Barta bounds for the 5dδ level of SH¹⁶⁺ at R = 2

An electron in ℝ³ has H = −½Δ − 16/r_A − 1/r_B in atomic units, with A and B fixed 2 apart. With ξ = (r_A+r_B)/2 and η = (r_B−r_A)/2, 5dδ is ρ²e^(2iφ)f(ξ)g(η), in cylindrical ρ and φ, where f has 2 nodes and g has no node. We enclose its energy E without any integral.

Bounds are rounded outwards (lower ones down, upper ones up). Gaps come from the printed bounds.

For E = −(1/2)p², 2r_Ar_B(H−E) acts on fg as the sum of
X = −(ξ²−1)∂² − 6ξ∂ + p²(ξ²−1) − 34ξ and Y = −(1−η²)∂² + 6η∂ + p²(1−η²) − 30η.
X's third eigenvalue α and Y's lowest β grow with p and cancel at 5dδ, so α + β ≥ 0 at some p proves E ≥ −(1/2)p². Barta's inequality, applied between the nodes, keeps them within the ranges of Xf/f and Yg/g for trial functions with the right numbers of nodes. These ratios have poles unless Xf and Yg vanish at the nodes.

From below, take p = 3.31, t = (ξ−1)/(ξ+1) in [0,1), and f = (ξ+1)^(2.14) e^(−3.31ξ)h(t). Then Xf/f has the term (6.62×5.14 − 34)ξ ≥ 0.0268, and the rest is −20.5868 − 8.8596t − [t(1−t)²h″ + (3 − 10.96t − 5.28t²)h′]/h. Put h = (t−0.157)(t−0.352)exp(∫v dt) with v ≈ −0.0285 + 0.0440t, which makes Xf vanish at 0.157 and 0.352. That makes the rest
7.1296 − 1.0867t + 0.8461t² + 0.0046t³ + 0.0064t⁴ − 0.0019t⁵,
whose turning and end values are 7.1296 at t = 0, 6.7827 at 0.64 and 6.8980 at 1. Adding the ξ term's 0.0268, α ≥ 6.809.
Put g = exp(∫v dη) with v = 4.14 − 0.25η. Then Yg/g = 10.9561 − 30η − 10.9561η² − (1−η²)(16.8896 − 2.07η + 0.0625η²) + 6η(4.14 − 0.25η)
= −5.9335 − 3.09η + 4.371η² − 2.07η³ + 0.0625η⁴,
whose turning and end values are 3.6600 at η = −1, −6.6532 at 0.62, −6.6405 at 0.86 and −6.6600 at 1. So β ≥ −6.660, α + β ≥ 0.149, and E ≥ −(1/2)(3.31)² ≥ −5.479. Here and below, coefficients are shown rounded, but each step and value uses the exact ones.

From above, take p = 3.279, and f = (ξ+1)^(2.1845) e^(−3.279ξ)h(t). Then Xf/f has the term (6.558×5.1845 − 34)ξ ≤ −0.000049, and the rest is −20.8795 − 9.1410t − [t(1−t)²h″ + (3 − 10.747t − 5.369t²)h′]/h. Put h = (t−0.15989)(t−0.35625)exp(∫v dt) with v = ℓ + (t−0.15989)(t−0.35625)(0.0001), where ℓ ≈ 0.0228 − 0.0040t has the least degree that makes Xf vanish at 0.15989 and 0.35625. That makes the rest
6.2362 + 0.0248t − 0.0477t² − 0.0002t³ + 0.0002t⁴ − (2×10⁻⁵)t⁵ + (8×10⁻⁷)t⁶ − (1×10⁻⁸)t⁷,
whose turning and end values are 6.2362 at t = 0, 6.2394 at 0.26 and 6.2132 at 1. Adding the ξ term's −0.000049, α ≤ 6.240.
Put g = exp(∫v dη) with v = 4.868 − 1.1771η. Then Yg/g = 10.7518 − 30η − 10.7518η² − (1−η²)(22.5203 − 11.4602η + 1.3856η²) + 6η(4.868 − 1.1771η)
= −11.7685 + 10.6682η + 3.3203η² − 11.4602η³ + 1.3856η⁴,
whose turning and end values are −6.2706 at η = −1, −14.7962 at −0.46, −6.2699 at 0.71 and −7.8546 at 1. So β ≤ −6.269, α + β ≤ −0.029, and E ≤ −(1/2)(3.279)² ≤ −5.375.

At p = 3.31, α's floor 6.809 becomes 2.66 with the node 0.157 at 0.147, −56.48 with the node 0.157 at 0.167, −53.49 with the node 0.352 at 0.342 and 3.55 with the node 0.352 at 0.362. At p = 3.31, β's floor −6.660 becomes −31.50 without the coefficient 4.14 and −7.26 without the coefficient −0.25. Without (ξ+1)^(2.14), Xf/f would fall like −14.14ξ and give no bound.

Tuning p, the nodes and the polynomials in the two exponents, of the listed degrees in t and η, gives these bounds on E. It starts from a fit to the finite-difference results below. The slack is how far the floors lie under α and β at the true p.
degrees | lower | upper | gap/(−E) | slack under α, β | time
2, 0 | −9.68 | −2.17 | 138% | 2×10⁻⁵, 23 | 0.1 s
2, 1 | −5.46 | −4.57 | 16% | 2×10⁻⁵, 0.2 | 90 ms
3, 2 | −5.440 | −5.379 | 1.1% | <10⁻⁶, 0.03 | 0.1 s
3, 3 | −5.4363 | −5.4265 | 0.18% | <10⁻⁶, 0.003 | 0.1 s
4, 4 | −5.4360 | −5.4349 | 0.020% | <10⁻⁶, 0.0006 | 0.1 s
5, 6 | −5.435898 | −5.435858 | 0.00074% | <10⁻⁶, 3×10⁻⁵ | 0.2 s
6, 8 | −5.4358956 | −5.4358919 | 6.8×10⁻⁵% | <10⁻⁶, 2×10⁻⁵ | 0.3 s

Finite differences, uncertified, give E ≈ −5.43589 and α = −β ≈ 6.672, with f vanishing at t ≈ 0.158 and 0.354. At degree 2, the best Yg/g touches its floor at 0.59 (weight 0.79) and 1.00 (weight 0.21), the weights being the Lagrange multipliers of the search for the highest floor. As a distribution these have ⟨η⟩ = 0.68 and ⟨η²⟩ = 0.48, against the true 0.68 and 0.49.